Checking a proposed bound for a cluster–Ising model on a square with a triangular roof

Each site has a spin ½ with Pauli matrices X, Y, Z, and a string is a product of these. A bound on the lowest eigenvalue E₀ is claimed by adding the numbered lines. Is the proof sound, and is the claim true?
  (a) H = −2X₁Z₂Z₄Z₅ − Z₁X₂Z₃Z₅ − 2Z₂X₃Z₄ − 2Z₁Z₃X₄ − Z₁Z₂X₅ − Z₁Z₂ − 2Z₁Z₄ − 4Z₁Z₅ − 4Z₂Z₃ − 2Z₂Z₅ − Z₃Z₄
    (1) −Z₁Z₂ − Z₁X₂Z₃Z₅ ≥ −√2, as these anticommute
    (2) −2Z₂X₃Z₄ ≥ −2
    (3) −2Z₁Z₃X₄ − 2Z₁Z₄ ≥ −2√2, as these anticommute
    (4) −Z₃Z₄ ≥ −1
    (5) −Z₁Z₂X₅ − 2Z₂Z₅ ≥ −√5, as these anticommute
    (6) −4Z₁Z₅ − 2X₁Z₂Z₄Z₅ ≥ −2√5, as these anticommute
    Claim: E₀ ≥ −3 − 3√2 − 3√5
  (b) H = −3X₁Z₂Z₄Z₅ − 3Z₁X₂Z₃Z₅ − 3Z₂X₃Z₄ − 3Z₁Z₃X₄ − Z₁Z₂X₅ − Y₁Y₂ − Y₁Y₄ − Y₁Y₅ − Y₂Y₃ − Y₂Y₅ − Y₃Y₄
    (1) −Y₁Y₂ − Y₁Y₅ − Y₂Y₅ ≥ −1, as the strings commute, and their product keeps the three terms from all being negative
    (2) −Y₂Y₃ − 3Z₁Z₃X₄ ≥ −√10, as these anticommute
    (3) −3Z₂X₃Z₄ ≥ −3
    (4) −Y₁Y₄ − 3Z₁X₂Z₃Z₅ ≥ −√10, as these anticommute
    (5) −Y₃Y₄ − 3X₁Z₂Z₄Z₅ ≥ −√10, as these anticommute
    (6) −Z₁Z₂X₅ ≥ −1
    Claim: E₀ ≥ −5 − 3√10

Proved bounds are rounded outwards (lower ones down, upper ones up). Percentages come from the rounded numbers as printed.

(a) Line by line:
(1) (−Z₁Z₂ − Z₁X₂Z₃Z₅)² = 2, so the minimum is −√2.
(2) (−2Z₂X₃Z₄)² = 4, so the minimum is −2.
(3) (−2Z₁Z₃X₄ − 2Z₁Z₄)² = 8, so the minimum is −2√2.
(4) (−Z₃Z₄)² = 1, so the minimum is −1.
(5) (−Z₁Z₂X₅ − 2Z₂Z₅)² = 5, so the minimum is −√5.
(6) (−4Z₁Z₅ − 2X₁Z₂Z₄Z₅)² = 20, so the minimum is −2√5.
The left sides add up to H − (−4Z₂Z₃), not to H. With the missing term bounded by its size, the argument proves only E₀ ≥ −√2 − 2 − 2√2 − 1 − √5 − 2√5 − 4 = −7 − 3√2 − 3√5 ≥ −17.9509, against the claimed −3 − 3√2 − 3√5 ≈ −13.9508.

For an upper bound, start from the uniform mixture with Z₂Z₃ = Z₁Z₄ = Z₁Z₅ = Z₂Z₅ = 1. With c = cos θ and s = sin θ, U = exp(iθG/2) has U†PU = cP + i·sPG if P anticommutes with G. Apply U in turn for
  G = Z₃Y₄, c₁ = 4/5, s₁ = −3/5
  G = Y₃Z₄, c₂ = 12/13, s₂ = −5/13
  G = Y₁Z₂Z₄, c₃ = 24/25, s₃ = −7/25
Only products of the fixed strings have nonzero means in the starting state, so ⟨X₁Z₂Z₄Z₅⟩ = −s₃ = 7/25, ⟨Z₁X₂Z₃Z₅⟩ = ⟨Z₁Z₂X₅⟩ = 0, ⟨Z₂X₃Z₄⟩ = −s₂ = 5/13, ⟨Z₁Z₃X₄⟩ = −s₁ = 3/5, ⟨Z₁Z₂⟩ = ⟨Z₁Z₅⟩ = c₃ = 24/25, ⟨Z₁Z₄⟩ = c₁c₃ = 96/125, ⟨Z₂Z₃⟩ = c₂ = 12/13, ⟨Z₂Z₅⟩ = 1, ⟨Z₃Z₄⟩ = c₁c₂ = 48/65. This gives ⟨H⟩ = −2·(7/25) − 2·(5/13) − 2·(3/5) − 24/25 − 2·(96/125) − 4·(24/25) − 4·(12/13) − 2 − 48/65 = −15.296. That is below the claimed bound, so the claim is false.

Hence −17.9509 ≤ E₀ ≤ −15.296, a gap of 17% of the trial energy's depth below the spectrum's mean (at 0). Numerically (uncertified) E₀ ≈ −15.5147, so the lower bound has 92% of the slack.

(b) Line by line:
(1) (−Y₁Y₂)(−Y₁Y₅) = Y₂Y₅, so when the first two terms are negative the third is negative too. The least value is −3, not −1.
(2) (−Y₂Y₃ − 3Z₁Z₃X₄)² = 10, so the minimum is −√10.
(3) (−3Z₂X₃Z₄)² = 9, so the minimum is −3.
(4) (−Y₁Y₄ − 3Z₁X₂Z₃Z₅)² = 10, so the minimum is −√10.
(5) (−Y₃Y₄ − 3X₁Z₂Z₄Z₅)² = 10, so the minimum is −√10.
(6) (−Z₁Z₂X₅)² = 1, so the minimum is −1.
The left sides add up to H. With line (1) corrected, the argument proves only E₀ ≥ −3 − √10 − 3 − √10 − √10 − 1 = −7 − 3√10 ≥ −16.4869, against the claimed −5 − 3√10 ≈ −14.4868.

For an upper bound, start from the state with Z₁Z₃X₄ = Z₂X₃Z₄ = Z₁Z₂X₅ = Z₁X₂Z₃Z₅ = X₁Z₂Z₄Z₅ = 1. Apply U in turn for
  G = X₁Z₃X₄Y₅, c₁ = 24/25, s₁ = 7/25
  G = X₂X₃Z₄Y₅, c₂ = 12/13, s₂ = 5/13
Then ⟨X₁Z₂Z₄Z₅⟩ = ⟨Z₁X₂Z₃Z₅⟩ = ⟨Z₁Z₂X₅⟩ = 1, ⟨Z₂X₃Z₄⟩ = c₂ = 12/13, ⟨Z₁Z₃X₄⟩ = c₁ = 24/25, ⟨Y₁Y₂⟩ = s₁s₂ = 7/65, ⟨Y₁Y₄⟩ = ⟨Y₂Y₃⟩ = ⟨Y₃Y₄⟩ = 0, ⟨Y₁Y₅⟩ = s₁ = 7/25, ⟨Y₂Y₅⟩ = s₂ = 5/13. This gives ⟨H⟩ = −3 − 3 − 3·(12/13) − 3·(24/25) − 1 − 7/65 − 7/25 − 5/13 = −4362/325 ≤ −13.4215. That does not contradict the claim.

On any set of mutually anticommuting strings P, Σ⟨P⟩² ≤ 1, because the operator Σ⟨P⟩P has the mean Σ⟨P⟩² and squares to that same number. These inequalities can be added with weights. The weighted sets
  1 × {Z₁Z₃X₄, Y₁Y₂}
  1 × {Z₂X₃Z₄, Y₁Y₂}
  1 × {Z₁Z₂X₅, Y₂Y₃}
  2 × {Z₁X₂Z₃Z₅, Y₁Y₄}
  1 × {Z₁X₂Z₃Z₅, Y₃Y₄}
  1 × {X₁Z₂Z₄Z₅, Y₂Y₃}
  2 × {X₁Z₂Z₄Z₅, Y₃Y₄}
  2 × {Z₁Z₃X₄, Y₁Y₅}
  2 × {Z₂X₃Z₄, Y₂Y₅}
add up to 3⟨X₁Z₂Z₄Z₅⟩² + 3⟨Z₁X₂Z₃Z₅⟩² + 3⟨Z₂X₃Z₄⟩² + 3⟨Z₁Z₃X₄⟩² + ⟨Z₁Z₂X₅⟩² + 2⟨Y₁Y₂⟩² + 2⟨Y₁Y₄⟩² + 2⟨Y₁Y₅⟩² + 2⟨Y₂Y₃⟩² + 2⟨Y₂Y₅⟩² + 3⟨Y₃Y₄⟩² ≤ 13. By Cauchy–Schwarz, with each squared coupling divided by its coefficient in that sum,
  ⟨H⟩² ≤ 13·(9/3 + 9/3 + 9/3 + 9/3 + 1 + 1/2 + 1/2 + 1/2 + 1/2 + 1/2 + 1/3) = 1235/6,
so E₀ ≥ −14.3469. The claim is true, though its proof was not sound.

Hence −14.3469 ≤ E₀ ≤ −13.4215, a gap of 6.9% of the trial energy's depth below the spectrum's mean (at 0). Numerically E₀ ≈ −13.7746, so the lower bound has 62% of the slack.